Six strictly correlated electrons in an exponential cloud with a Gaussian core

In continuous three-dimensional space, six electrons have a density ρ that is the sum of a part ∝ exp(−r²), holding 1, and a part ∝ exp(−0.4r), holding 5. Pairs at distance d repel with w = 1/d. V is the least mean repulsion of any plan, a joint distribution of the 6 positions with density ρ.

Bounds on V and on integrals are rounded outwards (lower ones down, upper ones up), and percentages come from the printed numbers unless stated otherwise. The tangent's constant term is rounded down.

For a closed-form bound, project each position stereographically to a unit vector X in four dimensions, with r = 4.2 on the equator. Then 1/d = cc′/|X − X′| for c² = 8.4/(17.64 + r²). By its tangent in |X − X′|² near 1.55², 1/|X − X′| is at least 0.6991 + 0.2685 X·X′. The pair sums are squares of Σc and ΣcX less self-terms, and a mean square is at least the squared mean. With ∫ρc ≥ 2.562, ∫ρc² ≤ 1.255 and |∫ρcX| ≥ 0.27, this gives V ≥ ½[0.6991(2.562² − 1.255) + 0.2685(0.27² − 1.255)] ≥ 1.69.

Upper bounds. The mean number N(r) within r is 1, 2, … at r = 1.64, 3.84, 5.71, 7.76, 10.7. Cut ρ into 2400 thin shells of equal weight, deal them into 400 equally likely configurations, optimize each one's angles and rotate it at random. Placing electrons at N(r) = t, 1 + t, 2 + t, … for 0 < t < 1 gives V ≤ 1.76494, the zigzag t, 2 − t, 2 + t, 4 − t, 4 + t, … gives 1.73164, and annealing the deal gives 1.73036 (5 s).

Lower bounds. Suppose w ≥ g = u(r) + u(r′) + Σ_{l≤L} K_l(r, r′) P_l(cos θ) at all radii and mutual angles θ, where each kernel K_l is positive semidefinite. Summed over all pairs and self-pairs, its term is a sum of squared multipole moments, which average at least those of ρ (zero for l > 0). So V ≥ 5∫ρu + ½∬ρρK₀ − ½Σ∫ρK_l(r, r). A semidefinite program finds g in 18 radial splines, and interval arithmetic checks it everywhere, lowering it slightly where needed. Gaps to the best plan are relative to its repulsion:
L | unknowns | V ≥ | gap | time | g at r = r′ = 5.7
0 | 171 | 1.49534 | 14% | 6 s | 0.088
1 | 342 | 1.72357 | 0.39% | 8 s | 0.120 + 0.039 cos θ
2 | 513 | 1.72872 | 0.095% | 9 s | 0.126 + 0.047 cos θ + 0.008 P₂
3 | 684 | 1.72873 | 0.094% | 10 s | 0.126 + 0.047 cos θ + 0.008 P₂
4 | 855 | no gain | 0.094% | 12 s | 0.126 + 0.047 cos θ + 0.008 P₂
Terms of g under 0.0005 in size are left out.

So 1.72873 ≤ V ≤ 1.73036. What follows is uncertified. In the best plan, multipole fluctuations account for 3% of the unrounded gap (l = 0), 14% (l = 1), 12% (l = 2) and 4% (l = 3). The rest is any other l, w − g on the plan's pairs, and discretization.

The bound's derivative approximates the Kantorovich potential v = δV/δρ; a trap −v would balance the repulsion. The last three columns are averages over the best plan, for an electron at r and for the count within r:
r | N(r) | ρ | v − v(16) | r² × outward force | distance to nearest neighbour | count's variance
0.69 | 0.20 | 0.12 | 0.796 | 0.03 | 4.0 | 0.16
1.1 | 0.56 | 0.062 | 0.766 | 0.10 | 3.8 | 0.25
1.9 | 1.14 | 0.011 | 0.686 | 0.39 | 3.3 | 0.12
3.1 | 1.65 | 0.0037 | 0.560 | 0.96 | 3.8 | 0.23
4.2 | 2.19 | 0.0024 | 0.457 | 1.52 | 4.4 | 0.25
5.2 | 2.72 | 0.0016 | 0.378 | 1.96 | 5.2 | 0.32
6.2 | 3.26 | 0.0011 | 0.312 | 2.33 | 6.4 | 0.19
7.3 | 3.79 | 0.00069 | 0.252 | 2.66 | 6.9 | 0.27
8.6 | 4.34 | 0.00041 | 0.194 | 2.97 | 8.0 | 0.39
10 | 4.81 | 0.00023 | 0.143 | 3.32 | 9.8 | 0.15
13 | 5.46 | 7.0×10⁻⁵ | 0.0595 | 4.01 | 11 | 0.25
16 | 5.77 | 2.1×10⁻⁵ | 0 | 4.37 | 14 | 0.18

How closely the rounded series for g follow w at r = r′ = 5.7 (rounded and not yet lowered, they can slightly exceed it):
θ | w | L = 1 | L = 2 | L = 4
15° | 0.672 | 0.158 | 0.179 | 0.179
30° | 0.339 | 0.154 | 0.172 | 0.172
45° | 0.229 | 0.148 | 0.161 | 0.161
60° | 0.175 | 0.140 | 0.149 | 0.149
75° | 0.144 | 0.130 | 0.135 | 0.135
90° | 0.124 | 0.120 | 0.122 | 0.122
105° | 0.111 | 0.110 | 0.111 | 0.111
120° | 0.101 | 0.101 | 0.102 | 0.102
150° | 0.091 | 0.086 | 0.090 | 0.090
180° | 0.088 | 0.081 | 0.087 | 0.087

Each program's dual is a relaxed pair distribution. In any plan 6 + 2⟨Σ_{i<j} P_l(cos θ)⟩ is a mean square, but these distributions need to keep it nonnegative only for l ≤ L:
l | L = 1 | L = 2 | L = 4 | plan
1 | 0.5 | 0.2 | 0.2 | 0.1
2 | −4 | 2.5 | 2.6 | 2.8
3 | 10 | 6 | 7 | 10
4 | 11 | 12 | 13 | 10
5 | 1.6 | −0.05 | 0.8 | 1.7
6 | 7 | 11 | 11 | 10

Some of the plan's configurations, as radii and angles from the outermost, with their repulsion before rounding:
14 at 0°, 9.6 at 164°, 5.6 at 91°, 4.0 at 73°, 4.0 at 72°, 0.53 at 152°: repulsion 1.74
17 at 0°, 8.5 at 132°, 5.6 at 97°, 5.3 at 93°, 3.0 at 30°, 0.82 at 175°: repulsion 1.72
10 at 0°, 10 at 156°, 9.0 at 102°, 3.5 at 86°, 3.2 at 82°, 1.0 at 102°: repulsion 1.73
13 at 0°, 8.7 at 112°, 7.2 at 109°, 5.1 at 96°, 2.2 at 13°, 1.3 at 169°: repulsion 1.74
12 at 0°, 9.6 at 105°, 6.2 at 106°, 6.1 at 105°, 1.8 at 10°, 1.5 at 155°: repulsion 1.75